Energy bounds for the spin-½ Heisenberg–Ising chain with bonds from the substitution A → ABBB, B → AA

An infinite chain has spins Sₙ of length ½ (ħ = 1). A bond of type A adds 0.75 Sₙ·Sₙ₊₁ to H, and one of type B adds SᶻₙSᶻₙ₊₁. The letters are those of the infinite word that A → ABBB, B → AA generates. Bound the ground-state energy per site, e.

Bounds are rounded outwards (lower ones down, upper ones up). Gaps come from the printed bounds.

The word begins ABBBAAAAAAABBBABBBABBBAB. The letter counts transform by [[1, 2], [3, 0]], with leading eigenvalue 3, so A and B have frequencies 1/2 and 1/2. Counting longer words in the substituted ones gives theirs likewise. Share each term equally among the windows of three spins that hold it. H is the sum of the windows' operators, so e is at least the mean of their lowest levels.

bonds | frequency | operator | lowest level
AA | 1/3 | 0.375 S₁·S₂ + 0.375 S₂·S₃ | −0.375
AB | 1/6 | 0.375 S₁·S₂ + 0.5 Sᶻ₂Sᶻ₃ | −(3 + 2√13)/32 ≈ −0.3191
BA | 1/6 | 0.5 Sᶻ₁Sᶻ₂ + 0.375 S₂·S₃ | −(3 + 2√13)/32 ≈ −0.3191
BB | 1/3 | 0.5 Sᶻ₁Sᶻ₂ + 0.5 Sᶻ₂Sᶻ₃ | −0.25

So e ≥ −0.3147.

On four spins equal shares give −0.3177. Shares may depend on the word, if they still add up along the chain. These optimized and rounded ones do better:

bonds | frequency | operator | lowest level
AAA | 5/18 | 0.2 S₁·S₂ + 0.35 S₂·S₃ + 0.2 S₃·S₄ | −(15 + 2√57)/80 ≈ −0.3762
AAB | 1/18 | 0.2 S₁·S₂ + 0.55 S₂·S₃ + Sᶻ₃Sᶻ₄ | −0.5661
ABB | 1/6 | 0 | 0
BAA | 1/18 | Sᶻ₁Sᶻ₂ + 0.55 S₂·S₃ + 0.2 S₃·S₄ | −0.5661
BAB | 1/9 | Sᶻ₁Sᶻ₂ + 0.75 S₂·S₃ + Sᶻ₃Sᶻ₄ | −0.8125
BBA | 1/6 | 0 | 0
BBB | 1/6 | Sᶻ₂Sᶻ₃ | −0.25

So e ≥ −0.2994.

On five spins equal shares give −0.3036. These optimized and rounded ones do better:

bonds | frequency | operator | lowest level
AAAA | 2/9 | 0.15 S₁·S₂ + 0.25 S₂·S₃ + 0.2 S₃·S₄ + 0.15 S₄·S₅ | −0.3540
AAAB | 1/18 | 0.15 S₁·S₂ + 0.4 S₂·S₃ + 0.6 S₃·S₄ + Sᶻ₄Sᶻ₅ | −0.7367
AABB | 1/18 | 0.3 Sᶻ₄Sᶻ₅ | −0.075
ABBB | 1/6 | 0.2 Sᶻ₃Sᶻ₄ | −0.05
BAAA | 1/18 | Sᶻ₁Sᶻ₂ + 0.6 S₂·S₃ + 0.35 S₃·S₄ + 0.15 S₄·S₅ | −0.7167
BABB | 1/9 | 0.5 Sᶻ₁Sᶻ₂ + 0.4 S₂·S₃ + 0.5 Sᶻ₃Sᶻ₄ + 0.3 Sᶻ₄Sᶻ₅ | −(7 + 2√41)/40 ≈ −0.4952
BBAA | 1/18 | 0.3 Sᶻ₁Sᶻ₂ | −0.075
BBAB | 1/9 | 0.3 Sᶻ₁Sᶻ₂ + 0.5 Sᶻ₂Sᶻ₃ + 0.35 S₃·S₄ + 0.5 Sᶻ₄Sᶻ₅ | −(13 + 2√149)/80 ≈ −0.4677
BBBA | 1/6 | 0.2 Sᶻ₂Sᶻ₃ | −0.05

So e ≥ −0.2914.

From above, cut the chain into blocks in symmetrized ground states, so that cut bonds average to zero. For example, open blocks have ground energies −0.563 for A, −0.250 for B, −1.212 for AAA, −0.945 for AAB, −0.888 for ABB, −0.813 for BAB and −0.750 for BBB. Optimized cuts give e ≤ −0.229 for blocks of up to 2 spins, −0.249 for 4, −0.260 for 6, −0.265 for 8, −0.270 for 10, −0.272 for 12 and −0.274 for 14. With up to six, the main blocks are ABBBA (30% of the spins), BBABB (28%) and AAAAA (26%). After 6 substitutions A and B become blocks of 862 and 596 spins that tile the chain with the frequencies of A and B. On them, matrix-product states of bond dimension 16 have energies of at most −248.64 and −167.51, so the mean energy over the mean length gives e ≤ −0.2854.

In the optimized lower bounds below, each window may pass to the next any operator on their common spins, which can beat the shares printed above. A gap is the distance to −0.2854, as a fraction of |e| ≈ 0.2854.

spins | words | equal shares | gap | optimized | gap | time
3 | 4 | −0.3147 | 10% | −0.3147 | 10% | 0.1 s
4 | 7 | −0.3177 | 11% | −0.299 | 4.8% | 0.5 s
5 | 9 | −0.3036 | 6.4% | −0.2906 | 1.8% | 0.7 s
6 | 11 | −0.3033 | 6.3% | −0.2892 | 1.3% | 3 s

Hence −0.2892 ≤ e ≤ −0.2854. The lower bound comes from the optimized windows of six spins in this table, by a separate certificate that is not printed.